Which excitation classes a density-matrix bound needs: the formamidinium ion (H₂NCHNH₂⁺), (8e, 7o)

The model geometry is planar C2v, with these bond lengths in Å: each C–N 1.31; N1–H1, N2–H4 1.01; N1–H2, N2–H5 1.01; C–H3 1.09. Angles: N2–C–N1 126°, H1–N1–C 120°, H2–N1–C 123°. Dihedral: N2–C–N1–H1 180°. H is the Coulomb Hamiltonian of 8 electrons in the 7 natural orbitals of a ¹A₁ CASSCF/def2-SVP solution, with 8 inner orbitals (5 a₁, 3 b₂) kept full. This finite model is defined by its integrals in double precision, and its lower bounds say nothing about the continuum.

Orbitals (C2v labels; main atomic weights):
1 (a₁): σ(C–N); N 2p 47%, C 2s 21%, C 2p 21%
2 (b₁): π(C–N); N 2p 61%, C 2p 39%
3 (b₂): σ(C–N); N 2p 46%, C 2p 41%
4 (a₂): nonbonding π; N 2p 99%
5 (b₁): π*(C–N); C 2p 59%, N 2p 38%
6 (a₁): σ*(C–N); C 2s 39%, N 2p 27%, C 2p 16%
7 (b₂): σ*(C–N); C 2p 50%, N 2p 27%

The determinant Φ with occupations |2222000⟩ lies at −149.3595 hartree. E is H's lowest singlet eigenvalue, in millihartree (mEh) from there, and −E will be called the correlation energy. If operators are sorted by whether each index is filled or empty in Φ, which classes tighten the lower bound?

Energy bounds are rounded outwards (lower ones down, upper ones up). The gaps and percentages that follow come from the printed numbers.

⟨H⟩ is linear in the one- and two-electron density matrices (the moments), so its minimum under conditions that every state obeys is a lower bound, here certified in interval arithmetic. The minimizing moments are called the optimum. With annihilators a, occupations n = a†a and their total N, ⟨B†B⟩ ≥ 0 for any linear combination B of monomials aa (D), a†a† (Q) or a†a (G). For aaa (T1) or a†aa (T2), the three-electron terms cancel in ⟨B†B + BB†⟩ ≥ 0. The moments are spin-invariant, and obey the sum rules ⟨X(N − 8)⟩ = ⟨XS_z⟩ = 0 for X = 1 or a†a.

Full CI (136 ¹A₁ functions) gives a state Ψ with the leading weights |2222000⟩ 0.959, |2220200⟩ 0.0093, |2211110⟩ 0.0054, |2022200⟩ 0.0047, |2112101⟩ 0.0044, |1122110⟩ 0.0041 and occupations 1.984, 1.981, 1.980, 1.972, 0.046, 0.021, 0.015. Ψ proves E ≤ −81.183 and is numerically exact, so a lower bound's gap to that is its own slack. DQG gives E ≥ −87.19 in 0.08 s, a gap of 6.007 mEh, or 7.4% of the correlation energy.

Write o for an annihilator on the filled orbitals 1, 2, 3 and 4, and v for one on the empty 5, 6 and 7. The column Φ has ⟨B†B⟩, or ⟨B†B + BB†⟩, in Φ for a monomial B on distinct spin orbitals. Moments are uncertified. Barring one class of monomials from the B of DQG gives:
class | monomials | Φ | E ≥ without it | factor on the gap
oo (D) | C(8,2) = 28 | 1 | −89.15 | ×1.33
ov (D) | 8×6 = 48 | 0 | −87.40 | ×1.03
vv (D) | C(6,2) = 15 | 0 | −89.16 | ×1.33
o†o† (Q) | C(8,2) = 28 | 0 | −93.52 | ×2.05
o†v† (Q) | 8×6 = 48 | 0 | −91.11 | ×1.65
v†v† (Q) | C(6,2) = 15 | 1 | −93.25 | ×2.01
o†o (G) | 8×8 = 64 | 0 | −116.6 | ×5.90
o†v (G) | 8×6 = 48 | 0 | −282 | ×33.4
v†o (G) | 6×8 = 48 | 1 | −271.6 | ×31.7
v†v (G) | 6×6 = 36 | 0 | −119.9 | ×6.45

Without vv, the optimum violates D, for example on orbitals 3 [σ(C–N)] and 7 [σ*(C–N)]. Take B₁ = a₃↓a₃↑ and B₂ = a₇↓a₇↑.
rounded mean of | Ψ | optimum
B₁†B₁ = n₃↑n₃↓ | 0.983 | 0.985
B₂†B₂ = n₇↑n₇↓ | 0.002 | 0.000
B₁†B₂ = a†₃↑a†₃↓a₇↓a₇↑ | −0.041 | −0.064
In the last column B₂ has a mean square of about zero, which by Cauchy–Schwarz leaves no room for such a cross term. For B = B₁ + 10B₂, ⟨B†B⟩ = 0.985 + 100×0.000 − 20×0.064 = −0.295, against 0.363 in Ψ.

Without o†o†, the optimum violates Q, for example on orbitals 2 [π(C–N)], 4 [nonbonding π] and 5 [π*(C–N)]. Take B₁ = a†₅↑a†₅↓, B₂ = a†₄↑a†₄↓ and B₃ = a†₂↑a†₂↓.
rounded mean of | Ψ | optimum
B₁†B₁ = (1−n₅↑)(1−n₅↓) = 1 − n₅↑ − n₅↓ + n₅↑n₅↓ | 0.969 | 0.959
B₂†B₂ = (1−n₄↑)(1−n₄↓) = 1 − n₄↑ − n₄↓ + n₄↑n₄↓ | 0.010 | 0.015
B₃†B₃ = (1−n₂↑)(1−n₂↓) = 1 − n₂↑ − n₂↓ + n₂↑n₂↓ | 0.005 | 0.010
B₁†B₂ = a₅↓a₅↑a†₄↑a†₄↓ = a†₄↑a†₄↓a₅↓a₅↑ | −0.095 | −0.123
B₁†B₃ = a₅↓a₅↑a†₂↑a†₂↓ = a†₂↑a†₂↓a₅↓a₅↑ | −0.068 | −0.101
B₂†B₃ = a₄↓a₄↑a†₂↑a†₂↓ = a†₂↑a†₂↓a₄↓a₄↑ | 0.007 | −0.016
For B = B₁ + 3B₂ + 3B₃, the last column gives ⟨B†B⟩ = 0.959 + 9×0.015 + 9×0.010 − 6×0.123 − 6×0.101 − 18×0.016 = −0.448, against 0.252 in Ψ.

Without o†v, the optimum violates G, for example on orbitals 2 [π(C–N)], 3 [σ(C–N)], 5 [π*(C–N)] and 7 [σ*(C–N)]. Take B₁ = a†₇↓a₃↓, B₂ = a†₅↑a₂↑ and B₃ = a†₃↑a₇↑.
rounded mean of | Ψ | optimum
B₁†B₁ = n₃↓(1−n₇↓) = n₃↓ − n₃↓n₇↓ | 0.987 | 0.952
B₂†B₂ = n₂↑(1−n₅↑) = n₂↑ − n₂↑n₅↑ | 0.976 | 0.927
B₃†B₃ = (1−n₃↑)n₇↑ = n₇↑ − n₃↑n₇↑ | 0.005 | 0.032
B₁†B₂ = a†₃↓a₇↓a†₅↑a₂↑ = −a†₃↓a†₅↑a₇↓a₂↑ | −0.004 | 0.000
B₁†B₃ = a†₃↓a₇↓a†₃↑a₇↑ = a†₃↑a†₃↓a₇↓a₇↑ | −0.041 | −0.169
B₂†B₃ = a†₂↑a₅↑a†₃↑a₇↑ = a†₂↑a†₃↑a₇↑a₅↑ | 0.027 | 0.162
For B = B₁ − B₂ + 5B₃, the last column gives ⟨B†B⟩ = 0.952 + 0.927 + 25×0.032 − 2×0.000 − 10×0.169 − 10×0.162 = −0.631, against 1.416 in Ψ.

Now add one three-index class to DQG. An eigenvalue is the least value of a condition's mean square over B with coefficients of norm 1, here at the DQG optimum (– if above −10⁻⁵).
class | monomials | Φ | eigenvalue | E ≥ | gap closed
ooo (T1) | C(8,3) = 56 | 1 | – | −87.19 | 0%
oov (T1) | C(8,2)×6 = 168 | 0 | −0.0031 | −84.91 | 38%
ovv (T1) | 8×C(6,2) = 120 | 0 | −0.0029 | −85.88 | 22%
vvv (T1) | C(6,3) = 20 | 1 | – | −87.19 | 0%
o†oo (T2) | 8×C(8,2) = 224 | 0 | – | −87.19 | 0%
o†ov (T2) | 8×8×6 = 384 | 0 | −0.0025 | −84.96 | 37%
o†vv (T2) | 8×C(6,2) = 120 | 1 | – | −87.19 | 0%
v†oo (T2) | 6×C(8,2) = 168 | 1 | – | −87.19 | 0%
v†ov (T2) | 6×8×6 = 288 | 0 | −0.0021 | −85.92 | 21%
v†vv (T2) | 6×C(6,2) = 90 | 0 | – | −87.19 | 0%

Within oov, the DQG optimum violates T1, for example on orbitals 1, 3 [σ(C–N)] and 6, 7 [σ*(C–N)]. Take B₁ = a₇↑a₁↓a₁↑ and B₂ = a₆↑a₃↑a₁↓ (braces are anticommutators).
rounded mean of | Ψ | DQG
{B₁†, B₁} = n₁↑n₁↓n₇↑ + (1−n₁↑)(1−n₁↓)(1−n₇↑) = 1 − n₁↑ − n₁↓ − n₇↑ + n₁↑n₁↓ + n₁↑n₇↑ + n₁↓n₇↑ | 0.0063 | 0.0098
{B₂†, B₂} = n₁↓n₃↑n₆↑ + (1−n₁↓)(1−n₃↑)(1−n₆↑) | 0.0046 | 0.0004
{B₁†, B₂} = −[n₁↓ + (1−n₁↓)]a†₁↑a†₇↑a₆↑a₃↑ = −a†₁↑a†₇↑a₆↑a₃↑ | 0.0049 | 0.0044
In the last column the cross term's size exceeds the Cauchy–Schwarz limit √(0.0098×0.0004) = 0.0020. For B = B₁ − 2B₂, ⟨B†B + BB†⟩ = 0.0098 + 4×0.0004 − 4×0.0044 = −0.0062, against 0.0051 in Ψ. Alone, this 2×2 block gives E ≥ −87.06, closing 2.2% of the gap.

Two classes in the same B also bring their cross terms. The best six of the 21 pairs within T1 or T2:
pair | their separate shares | E ≥ | gap closed
o†oo with v†ov | 0% and 21% | −83.58 | 60%
o†ov with v†vv | 37% and 0% | −83.61 | 60%
o†ov with v†ov | 37% and 21% | −83.89 | 55%
oov with ovv | 38% and 22% | −84.04 | 52%
o†ov with v†oo | 37% and 0% | −84.26 | 49%
oov with vvv | 38% and 0% | −84.72 | 41%

Across o†oo and v†ov, the DQG optimum violates T2, for example on orbitals 1, 3 [σ(C–N)], 4 [nonbonding π], 5 [π*(C–N)] and 6 [σ*(C–N)]. Take B₁ = a†₄↓a₃↑a₁↓ and B₂ = a†₅↓a₆↑a₁↓.
rounded mean of | Ψ | DQG
{B₁†, B₁} = n₁↓n₃↑(1−n₄↓) + (1−n₁↓)(1−n₃↑)n₄↓ = n₄↓ + n₁↓n₃↑ − n₁↓n₄↓ − n₃↑n₄↓ | 0.0134 | 0.0143
{B₂†, B₂} = n₁↓(1−n₅↓)n₆↑ + (1−n₁↓)n₅↓(1−n₆↑) | 0.0052 | 0.0003
{B₁†, B₂} = [n₁↓ + (1−n₁↓)]a†₃↑a†₅↓a₆↑a₄↓ = a†₃↑a†₅↓a₆↑a₄↓ | −0.0046 | −0.0053
In the last column the cross term's size exceeds the Cauchy–Schwarz limit √(0.0143×0.0003) = 0.0021. For B = B₁ + 2B₂, ⟨B†B + BB†⟩ = 0.0143 + 4×0.0003 − 4×0.0053 = −0.0057, against 0.0158 in Ψ. Alone, this 2×2 block gives E ≥ −87.17, closing 0.3% of the gap.

Across o†ov and v†vv, the DQG optimum violates T2, for example on orbitals 2 [π(C–N)], 3 [σ(C–N)], 4 [nonbonding π], 5 [π*(C–N)] and 6, 7 [σ*(C–N)]. Take B₁ = a†₅↓a₇↑a₆↑, B₂ = a†₂↓a₆↑a₃↑ and B₃ = a†₄↓a₇↑a₃↑.
rounded mean of | Ψ | DQG
{B₁†, B₁} = (1−n₅↓)n₆↑n₇↑ + n₅↓(1−n₆↑)(1−n₇↑) = n₅↓ − n₅↓n₆↑ − n₅↓n₇↑ + n₆↑n₇↑ | 0.0171 | 0.0199
{B₂†, B₂} = (1−n₂↓)n₃↑n₆↑ + n₂↓(1−n₃↑)(1−n₆↑) | 0.0053 | 0.0046
{B₃†, B₃} = n₃↑(1−n₄↓)n₇↑ + (1−n₃↑)n₄↓(1−n₇↑) | 0.0039 | 0.0016
{B₁†, B₂} = −[n₆↑ + (1−n₆↑)]a†₂↓a†₇↑a₅↓a₃↑ = −a†₂↓a†₇↑a₅↓a₃↑ | −0.0039 | −0.0049
{B₁†, B₃} = [n₇↑ + (1−n₇↑)]a†₄↓a†₆↑a₅↓a₃↑ = a†₄↓a†₆↑a₅↓a₃↑ | −0.0046 | −0.0053
{B₂†, B₃} = −[n₃↑ + (1−n₃↑)]a†₄↓a†₆↑a₇↑a₂↓ = −a†₄↓a†₆↑a₇↑a₂↓ | −0.0012 | −0.0021
For B = B₁ + B₂ + 2B₃, the last column gives ⟨B†B + BB†⟩ = 0.0199 + 0.0046 + 4×0.0016 − 2×0.0049 − 4×0.0053 − 4×0.0021 = −0.0085, against 0.0070 in Ψ. Alone, this 3×3 block gives E ≥ −87.00, closing 3.2% of the gap.

From the best pair, classes are added according to the eigenvalue that they expose at the last optimum.
added | eigenvalue | spin-adapted operators | E ≥ | gap over −E | DQG gap closed | seconds
o†oo, v†ov | −0.0036 | 196 | −83.58 | 3.0% | 60% | 0.2
o†ov | −0.0011 | 340 | −83.008 | 2.2% | 70% | 0.3
v†oo | −0.00053 | 406 | −82.601 | 1.7% | 76% | 0.5
o†vv | −0.00028 | 454 | −81.873 | 0.85% | 89% | 0.6
v†vv | −0.00021 | 490 | −81.430 | 0.30% | 96% | 0.5
ooo, oov, ovv, vvv | not calculated | 637 | −81.430 | 0.30% | 96% | 0.8

With 31% of the operators, o†oo and v†ov bring 63% of what all of T1 and T2 bring.